Lower bounds from smaller clusters, for p K⁺ p̄ μ⁻

Four point charges move in continuous three-dimensional space, with H = Σ pᵢ²/2mᵢ + Σᵢ<ⱼ qᵢqⱼ/rᵢⱼ and ħ = 1. Particles 1 to 4 are p, p̄, K⁺, μ⁻, with charges +1, −1, +1, −1 and masses 8.88, 8.88, 4.672, 1 in muon masses, so that energies are in muonic hartree. Only Coulomb forces act, and nothing decays. E is the bottom of the spectrum, at zero total momentum. Labels such as 12 name groups of particles. Bound E by splitting H.

Bounds are rounded outwards (lower ones down, upper ones up), with each ν in the sums over pairs rounded down. Gaps, and percentages of them, come from the printed numbers.

If H is split into pieces, E is at least the sum of their ground energies. An attraction −g/r with kinetic energy νk²/2, where the momentum k is conjugate to the separation, has the ground energy −g²/(2ν). An isolated pair has ν = 1/mᵢ + 1/mⱼ:
attracting pairs | g | ν | energy alone
12 | 1 | 1/8.88 + 1/8.88 | −2.22
14 | 1 | 1/8.88 + 1 | −0.4494
23 | 1 | 1/8.88 + 1/4.672 | −1.531
34 | 1 | 1/4.672 + 1 | −0.4118

Drop the repulsions (13, 24) and divide each particle's kinetic energy equally among its attractions. Rounded down, the pairs get ν₁₂ = 0.1126; ν₁₄ = 0.5563; ν₂₃ = 0.1633; ν₃₄ = 0.6070, so E ≥ −½[1/0.1126 + 1/0.5563 + 1/0.1633 + 1/0.6070] ≥ −9.2249. Better, particle 1 gives all to 12; 2 gives 0.95 to 12 and 0.05 to 23; 3 gives all to 23; 4 gives 0.5 to 14 and 0.5 to 34. Then ν₁₂ = 0.2195; ν₁₄ = ν₃₄ = 0.5; ν₂₃ = 0.2196, and E ≥ −½[1/0.2195 + 2 × 1/0.5 + 1/0.2196] ≥ −6.5548.

At zero total momentum p₁ can be eliminated, and any combination Σcₙpₙ with cⱼ − cᵢ = 1 (and c₁ = 0) is conjugate to the separation of i and j. A semidefinite program picks
k₁₂ = p₂ + 0.686p₃ + 0.473p₄, ν₁₂ = 0.214
k₁₄ = 0.059p₂ + 0.113p₃ + p₄, ν₁₄ = 0.606
k₂₃ = −0.168p₂ + 0.832p₃ + 0.233p₄, ν₂₃ = 0.292
k₃₄ = −0.025p₂ − 0.158p₃ + 0.842p₄, ν₃₄ = 0.621
To three decimals, Σνk² is 0.225p₂² + 0.326p₃² + 1.11p₄² + 0.225p₂·p₃ + 0.225p₂·p₄ + 0.224p₃·p₄, and twice the kinetic energy is 0.225p₂² + 0.327p₃² + 1.113p₄² + 0.225p₂·p₃ + 0.225p₂·p₄ + 0.225p₃·p₄. Unrounded, the latter minus the former is positive semidefinite. So E ≥ −½[1/0.214 + 1/0.606 + 1/0.292 + 1/0.621] ≥ −5.6791.

A triple can also keep part of a repulsion. Each takes a positive part of the kinetic form, which fixes its three ν (rounded here, with their shares of the isolated values; the rest of each is spent in triples that lack that pair). Its energy is at least inf (hφ)/φ for its Hamiltonian h and any φ > 0 (Barta). Here log φ is a polynomial of 255 terms in compactified distances, and Bernstein expansions verify the infimum. With optimized shares:
124: potential −0.35/r₁₂ − 0.76/r₁₄ + 0.71/r₂₄, with ν₁₂ = 0.08104 (36%), ν₁₄ = 0.37620 (34%), ν₂₄ = 0.16396 (15%). Its pair 14 alone would have −0.7677, and the triple is above −0.77438.
123: potential −0.65/r₁₂ − 0.82/r₂₃ + 0.83/r₁₃, with ν₁₂ = 0.1438 (64%), ν₂₃ = 0.2288 (70%), ν₁₃ = 0.1172 (36%). Its pair 23 alone would have −1.469, and the triple is above −1.48639.
234: potential −0.18/r₂₃ − 0.48/r₃₄ + 0.29/r₂₄, with ν₂₃ = 0.09150 (28%), ν₃₄ = 0.44201 (36%), ν₂₄ = 0.16886 (15%). Its pair 34 alone would have −0.2606, and the triple is above −0.26254.
134: potential −0.24/r₁₄ − 0.52/r₃₄ + 0.17/r₁₃, with ν₁₄ = 0.5365 (48%), ν₃₄ = 0.6288 (52%), ν₁₃ = 0.0037 (1.1%). Its pair 34 alone would have −0.2150, and the triple is above −0.25597.
So E ≥ −0.77438 − 1.48639 − 0.26254 − 0.25597 ≥ −2.7793.

Alternatively, keep all six forces. At each distance R of its nuclei, a hydrogen molecule's electrons lie above the clamped curve W(R), which includes 1/R and is bounded below separately. Let −ε(s) be the resulting lower bound on the nuclear motion sk²/2 + W, so that ε(0) = 1.1746. Let 2 and 4 play the molecule's electrons, with an inverse mass of at least a = 0.1126, and keep only the relative motion of 1 and 3, whose inverse masses, rounded down, add up to ν = 0.3266. Scaling gives s = ν/a ≥ 2.9, and E ≥ −ε/a = −1.0118/0.1126 ≥ −8.9858. Better, give a share θ of the whole potential to this molecule, with a = 0.1126, and the rest to a second, of opposite charges, in which 1 and 3 play the electrons, with inverse mass b = 0.1126. What is left lets the nuclei vibrate with s = (0.3266 − 2b)/a ≥ 0.9 and (1.1126 − 2a)/b ≥ 7.8. So E ≥ −1.0118θ²/a − 1.0118(1 − θ)²/b, whose maximum, near θ = 0.500, is at least −4.4929. The value ε = 1.0118 isn't set by the well, but is all that is proved about W beyond R = 170.

From above, the separately calculated fragments 12 + 34 give E ≤ −2.6318, which 200 correlated Gaussians don't improve. Relative to that energy:
pieces | E ≥ | gap | seconds
pairs, equal shares | −9.2249 | 251% | –
pairs, tuned shares | −6.5548 | 149% | –
pairs, mixed momenta | −5.6791 | 116% | 0.03
triples | −2.7793 | 5.6% | 120
one hydrogen molecule | −8.9858 | 241% | –
two hydrogen molecules | −4.4929 | 71% | –
Thus −2.7793 ≤ E ≤ −2.6318, from the row for triples. Triples close 95% of the gap that pairs leave.

The rest is uncertified. The triples' own trial energies add up to −2.7503, so up to about 20% of their gap comes from bounding them, and the rest from the splitting. With the repulsions dropped, the best triples would give about −5.57. The last column is the loss, relative to |E|, of the best splitting without that triple and its copies.
triple | loss without it
124 | 16%
123 | 50%
234 | 5.7%
134 | 4.6%